Building Bazley's bound for ¹A₁, ³T₂ and ¹T₂ in LiH₄⁵⁺ (centred tetrahedron, R = 1.5 bohr)

Two electrons move in the continuum around fixed nuclei: H(1), H(2), H(3) and H(4) form a regular tetrahedron, at a distance R from Li at its centre, where R = 1.5. In atomic units Ĥ = h₁ + h₂ + 1/r₁₂, with h = −∇²/2 − 3/r_Li − 1/r_H(1) − 1/r_H(2) − 1/r_H(3) − 1/r_H(4). Energies omit the nuclear repulsion, 4·3/1.5 + 6·1/2.45 ≈ 10.449. The point group is Td, with Li at (0, 0, 0) and H(1) at (0.87, 0.87, 0.87) and the others placed by symmetry. In each of the sectors ¹A₁ (totally symmetric), ³T₂ (transforming like z) and ¹T₂, the levels are E₀ ≤ E₁ ≤ …, with each multiplet counted once. Which configurations carry the lower bound on E₀?

Bounds are rounded outwards (lower ones down, upper ones up). Gaps and percentages come from the printed numbers.

The states of h below −1.44 are counted by the eigenvalues above 1 of its Birman–Schwinger kernel. Expanding that in 1925 Sturmians, with a bound on the rest, shows that eigenvalue number 22 is at most 0.974, so there are only 21: 4×a₁ + 4×t₂ + e + t₁. Gaussian orbitals |i⟩ approximate those, and 3×t₂ + e + 2×a₁ more, marked °, allow for correlation. Bounds on their residuals prove h ≥ Σ eᵢ|i⟩⟨i| − 1.44(1 − P), where P projects on all 34. These are the main ones used below, with their radius about the centre of charge, their mean inverse distance from each kind of centre (which shows where they sit) and their e:

orbital | √⟨r²⟩ | ⟨1/r_Li⟩ | ⟨1/r_H(1)⟩ | e
1a₁ | 0.576 | 3.00 | 0.67 | −7.169
1t₂ | 1.42 | 0.89 | 0.68 | −3.649
2a₁ | 1.63 | 1.03 | 0.65 | −3.472
2t₂ | 1.91 | 0.64 | 0.59 | −2.440
3t₂ | 2.7 | 0.56 | 0.43 | −1.955
3a₁ | 3.0 | 0.55 | 0.39 | −1.835
4a₁ | 2.5 | 0.49 | 0.50 | −1.636
5t₂° | 2.0 | 0.79 | 0.59 | −1.294
6t₂° | 2.1 | 1.27 | 0.55 | −0.914
5a₁° | 2.3 | 1.29 | 0.70 | −0.700
6a₁° | 1.8 | 2.18 | 0.73 | −0.440
7t₂° | 1.7 | 0.77 | 0.95 | 0.127

Without repulsion a configuration has its bare energy, the sum of its e. A state with an electron outside P is only known to lie above −7.169 − 1.44 = −8.609, a ceiling on every bound from these orbitals. Bazley's projection restores part of the repulsion: by Cauchy–Schwarz, 1/r₁₂ is at least the operator that is (Q r₁₂ Q)⁻¹ on a set Q of configurations and 0 elsewhere, so that replacement lowers every level. A bound is set either by an eigenvalue of the matrix inside Q or by something left outside. Q starts from the lowest configuration. Each later step adds the lowest one outside if that holds the bound down, and otherwise the one that gains most at that step. The first few give a certificate: with their bare energies D on a diagonal and a rounded matrix M ≥ Q r₁₂ Q, completing squares in D + M⁻¹ − x leaves as many negative ones as there are eigenvalues below x. That is done with the exact M⁻¹ and shown rounded, without terms under 0.0005, and rounding M and x can leave it a little below the table's row for the same configurations. The conclusions use each table's last row, and not these short certificates.

¹A₁ has 6·7/2 (a₁⊗a₁) + 7·8/2 (t₂⊗t₂) + 2·3/2 (e⊗e) + 1·2/2 (t₁⊗t₁) = 53 configurations. From above, 64 correlated Gaussians give −12.6129, which leaves 1.7251 to recover from bare (1a₁)².

added to Q | its bare energy | bound set by | E₀ ≥ | recovered
(1a₁)² | −7.169 − 7.169 = −14.338 | Q's matrix | −12.966 | 79.5%
1a₁ 2a₁ | −7.169 − 3.472 = −10.641 | Q's matrix | −12.904 | 83.1%
1a₁ 6a₁° | −7.169 − 0.440 = −7.609 | Q's matrix | −12.882 | 84.4%
1a₁ 3a₁ | −7.169 − 1.835 = −9.004 | Q's matrix | −12.860 | 85.7%
1a₁ 5a₁° | −7.169 − 0.700 = −7.869 | Q's matrix | −12.832 | 87.3%
1t₂ 6t₂° | −3.649 − 0.914 = −4.563 | Q's matrix | −12.826 | 87.6%
1a₁ 4a₁ | −7.169 − 1.636 = −8.805 | Q's matrix | −12.819 | 88.1%
all 53 |  | Q's matrix | −12.748 | 92.2%

For the first three, with x = −12.886:

rows of M | rows of M⁻¹, to four decimals | diagonal of D + M⁻¹ − x
0.730  −0.253  −0.109 | 1.4768  0.2506  0.1350 | 0.0248
−0.253  1.592  −0.187 | 0.2506  0.6797  0.1003 | 2.9247
−0.109  −0.187  1.540 | 0.1350  0.1003  0.6711 | 5.9481

The quadratic form is about 5.948(v₃ + 0.023v₁ + 0.017v₂)² + 2.923(v₂ + 0.085v₁)² + 0.0007v₁². Outside Q nothing is below 1a₁ 3a₁ at −9.004, so E₀ ≥ −12.886, against the table's −12.882.

³T₂ has 6·7 (a₁⊗t₂) + 7·6/2 (t₂⊗t₂) + 7·2 (t₂⊗e) + 7·1 (t₂⊗t₁) + 2·1 (e⊗t₁) = 86 configurations. From above, 128 correlated Gaussians give −10.0652, which leaves 0.7528 to recover from bare 1a₁ 1t₂.

added to Q | its bare energy | bound set by | E₀ ≥ | recovered
1a₁ 1t₂ | −7.169 − 3.649 = −10.818 | Q's matrix | −10.145 | 89.4%
1a₁ 3t₂ | −7.169 − 1.955 = −9.124 | Q's matrix | −10.127 | 91.8%
1a₁ 6t₂° | −7.169 − 0.914 = −8.083 | Q's matrix | −10.115 | 93.4%
1t₂ 2a₁ | −3.649 − 3.472 = −7.121 | Q's matrix | −10.107 | 94.4%
2a₁ 6t₂° | −3.472 − 0.914 = −4.386 | Q's matrix | −10.104 | 94.8%
2a₁ 3t₂ | −3.472 − 1.955 = −5.427 | Q's matrix | −10.101 | 95.2%
1t₂ 2t₂ | −3.649 − 2.440 = −6.089 | Q's matrix | −10.099 | 95.5%
all 86 |  | Q's matrix | −10.077 | 98.4%

For the first three, with x = −10.116:

rows of M | rows of M⁻¹, to four decimals | diagonal of D + M⁻¹ − x
1.485  −0.366  −0.154 | 0.7194  0.1367  0.1182 | 0.0174
−0.366  2.541  −0.712 | 0.1367  0.4698  0.2019 | 1.4618
−0.154  −0.712  1.761 | 0.1182  0.2019  0.6598 | 2.6928

The quadratic form is about 2.693(v₃ + 0.044v₁ + 0.075v₂)² + 1.447(v₂ + 0.088v₁)² + 0.0009v₁². Outside Q nothing is below 1a₁ 2t₂ at −9.609, so E₀ ≥ −10.116, against the table's −10.115.

¹T₂ has 6·7 (a₁⊗t₂) + 7·8/2 (t₂⊗t₂) + 7·2 (t₂⊗e) + 7·1 (t₂⊗t₁) + 2·1 (e⊗t₁) + 1·2/2 (t₁⊗t₁) = 94 configurations. From above, 128 correlated Gaussians give −9.9686, which leaves 0.8494 to recover from bare 1a₁ 1t₂.

added to Q | its bare energy | bound set by | E₀ ≥ | recovered
1a₁ 1t₂ | −7.169 − 3.649 = −10.818 | Q's matrix | −10.084 | 86.4%
1a₁ 3t₂ | −7.169 − 1.955 = −9.124 | Q's matrix | −10.056 | 89.7%
1a₁ 6t₂° | −7.169 − 0.914 = −8.083 | Q's matrix | −10.027 | 93.1%
1a₁ 2t₂ | −7.169 − 2.440 = −9.609 | Q's matrix | −10.023 | 93.6%
1t₂ 2t₂ | −3.649 − 2.440 = −6.089 | Q's matrix | −10.020 | 93.9%
1a₁ 7t₂° | −7.169 + 0.127 = −7.042 | Q's matrix | −10.017 | 94.3%
1t₂ 5t₂° | −3.649 − 1.294 = −4.943 | Q's matrix | −10.014 | 94.7%
all 94 |  | Q's matrix | −9.994 | 97.0%

For the first three, with x = −10.028:

rows of M | rows of M⁻¹, to four decimals | diagonal of D + M⁻¹ − x
1.363  −0.424  −0.230 | 0.8300  0.2004  0.2013 | 0.0400
−0.424  2.512  −0.753 | 0.2004  0.5075  0.2522 | 1.4115
−0.230  −0.753  1.698 | 0.2013  0.2522  0.7280 | 2.6730

The quadratic form is about 2.673(v₃ + 0.075v₁ + 0.094v₂)² + 1.388(v₂ + 0.131v₁)² + 0.0011v₁². Outside Q nothing is below 1a₁ 2t₂ at −9.609, so E₀ ≥ −10.028, against the table's −10.027.

Taking out of the full Q every configuration with an orbital of one symmetry lowers the bounds by:

orbitals | ¹A₁ | ³T₂ | ¹T₂
a₁ | 1.590 (to bare (1a₁)²) | 0.741 (to bare 1a₁ 1t₂) | 0.824 (to bare 1a₁ 1t₂)
t₂ | 0.057 | 0.741 (to bare 1a₁ 1t₂) | 0.824 (to bare 1a₁ 1t₂)
e | 0.001 | 0.005 | 0.008
t₁ | under 0.001 | under 0.001 | under 0.001

The full bounds took 20 s. In the vector that attains each (uncertified), the slack comes from the projected repulsion and from replacing h by e. Those two parts reach from the unrounded bound up to that vector's own true energy, and so need not add up to the gap to the Gaussians' upper bound. That gap is also given relative to the ionization energy (the ion's ground energy, from a separate trial function, less this level's upper bound: −7.167 + 12.612 = 5.445 for ¹A₁, −7.167 + 10.065 = 2.898 for ³T₂, −7.167 + 9.968 = 2.801 for ¹T₂).

sector | leading weights | true − projected repulsion | ⟨h₁ + h₂⟩ − bare | gap
¹A₁ | (1a₁)² 0.981, 1a₁ 2a₁ 0.014, 1a₁ 6a₁° 0.0012 | 1.6516 − 1.5078 = 0.1438 | 0.0086 | 0.1351 (2.5%)
³T₂ | 1a₁ 1t₂ 0.984, 1a₁ 3t₂ 0.010, 1a₁ 2t₂ 0.0025 | 0.7194 − 0.7104 = 0.0090 | 0.0049 | 0.0118 (0.41%)
¹T₂ | 1a₁ 1t₂ 0.967, 1a₁ 3t₂ 0.020, 1a₁ 2t₂ 0.0064 | 0.7860 − 0.7646 = 0.0214 | 0.0088 | 0.0254 (0.91%)